Lower bounds from smaller clusters, for a biexciton with hole masses 1.5 and 1 and electron mass 5 in a plane

Four point charges move in a continuous plane, with H = Σ pᵢ²/2mᵢ + Σᵢ<ⱼ qᵢqⱼ/rᵢⱼ and ħ = 1. Particles 1 to 4 have charges −1, −1, +1, +1 and masses 5, 5, 1.5, 1. E is the bottom of the spectrum, at zero total momentum, with identical particles symmetric in space. Labels such as 13 name groups of particles. Bound E by splitting H.

Bounds are rounded outwards (lower ones down, upper ones up). Gaps, and percentages of them, come from the printed numbers.

If H is split into pieces, E is at least the sum of their ground energies. An attraction −g/r with kinetic energy νk²/2, where the momentum k is conjugate to the separation, has the ground energy −2g²/ν. An isolated pair has ν = 1/mᵢ + 1/mⱼ:
attracting pairs | g | ν | energy alone
13, 23 | 1 | 13/15 | −30/13
14, 24 | 1 | 1.2 | −5/3

Drop the repulsions (12, 34) and divide each particle's kinetic energy equally among its attractions. Rounded down, the pairs get ν₁₃ = ν₂₃ = 13/30; ν₁₄ = ν₂₄ = 0.6, so E ≥ −2[2 × 1/(13/30) + 2 × 1/0.6] ≥ −15.898. Better, particle 1 gives 0.92 to 13 and 0.08 to 14; 2 gives 0.92 to 23 and 0.08 to 24; 3 gives 0.5 to 13 and 0.5 to 23; 4 gives 0.5 to 14 and 0.5 to 24. Then ν₁₃ = ν₂₃ = 0.5173; ν₁₄ = ν₂₄ = 0.516, and E ≥ −2[2 × 1/0.5173 + 2 × 1/0.516] ≥ −15.485.

At zero total momentum p₁ can be eliminated, and any combination Σcₙpₙ with cⱼ − cᵢ = 1 (and c₁ = 0) is conjugate to the separation of i and j. A semidefinite program picks
k₁₃ = 0.448p₂ + p₃ + 0.277p₄, ν₁₃ = 0.634
k₁₄ = 0.308p₂ + 0.191p₃ + p₄, ν₁₄ = 0.765
k₂₃ = −0.448p₂ + 0.552p₃ − 0.171p₄, ν₂₃ = 0.634
k₂₄ = −0.308p₂ − 0.117p₃ + 0.692p₄, ν₂₄ = 0.765
To three decimals, Σνk² is 0.4p₂² + 0.866p₃² + 1.199p₄² + 0.4p₂·p₃ + 0.4p₂·p₄ + 0.4p₃·p₄, and twice the kinetic energy is 0.4p₂² + 0.867p₃² + 1.2p₄² + 0.4p₂·p₃ + 0.4p₂·p₄ + 0.4p₃·p₄. Unrounded, the latter minus the former is positive semidefinite. So E ≥ −2[2 × 1/0.634 + 2 × 1/0.765] ≥ −11.538.

A triple can also keep part of a repulsion. Each takes a positive part of the kinetic form, which fixes its three ν (rounded here, with their shares of the isolated values; the rest of each is spent in triples that lack that pair). Its energy is at least inf (hφ)/φ for its Hamiltonian h and any φ > 0 (Barta). Here log φ is a polynomial of 255 terms in compactified distances, and Bernstein expansions verify the infimum. With optimized shares:
134 (and likewise 234): potential −0.36/r₁₃ − 0.47/r₁₄ + 0.5/r₃₄, with ν₁₃ = 0.2602 (30%), ν₁₄ = 0.4083 (34%), ν₃₄ = 0.1470 (8.8%). Its pair 14 alone would have −1.082, and the triple is above −1.1018.
123: potential −0.64/r₁₃ − 0.64/r₂₃ + 0.64/r₁₂, with ν₁₃ = 0.5655 (65%), ν₂₃ = 0.5655 (65%), ν₁₂ = 0.0560 (14%). Its pair 13 alone would have −1.449, and the triple is above −1.8253.
124: potential −0.53/r₁₄ − 0.53/r₂₄ + 0.36/r₁₂, with ν₁₄ = 0.6795 (57%), ν₂₄ = 0.6795 (57%), ν₁₂ = 0.0397 (9.9%). Its pair 14 alone would have −0.8268, and the triple is above −1.3192.
So E ≥ −2 × 1.1018 − 1.8253 − 1.3192 ≥ −5.349.

From above, 200 correlated Gaussians give E ≤ −4.465, in ball arithmetic. Relative to that energy:
pieces | E ≥ | gap | seconds
pairs, equal shares | −15.898 | 256% | –
pairs, tuned shares | −15.485 | 247% | –
pairs, mixed momenta | −11.538 | 158% | 0.03
triples | −5.349 | 20% | 180
Thus −5.349 ≤ E ≤ −4.465, from the row for triples. Triples close 88% of the gap that pairs leave.

The rest is uncertified. The triples' own trial energies add up to −5.284, so up to about 7.4% of their gap comes from bounding them, and the rest from the splitting. With the repulsions dropped, the best triples would give about −10.9. In the Gaussian state the repulsion is 1.87 (12) and 1.76 (34), or 51% of the pairs' gap of 7.073. Each triple's mean in that state exceeds its bound. The last column is the loss, relative to |E|, of the best splitting without that triple and its copies.
triple | mean | excess, over all copies | loss without it
134 (×2) | −0.8110 | 0.5816 | 38%
123 | −1.6809 | 0.1444 | 27%
124 | −1.1627 | 0.1565 | 10%

The relaxations' optimal ⟨1/r⟩, beside the Gaussian state's:
pairs | coupling | pairs' optimum | triples' optimum | Gaussians
12 | +1 | dropped | 1.7 | 1.87
13, 23 | −1 | 6.31 | 3.7 | 3.54
14, 24 | −1 | 5.23 | 3.1 | 2.74
34 | +1 | dropped | 1.2 | 1.76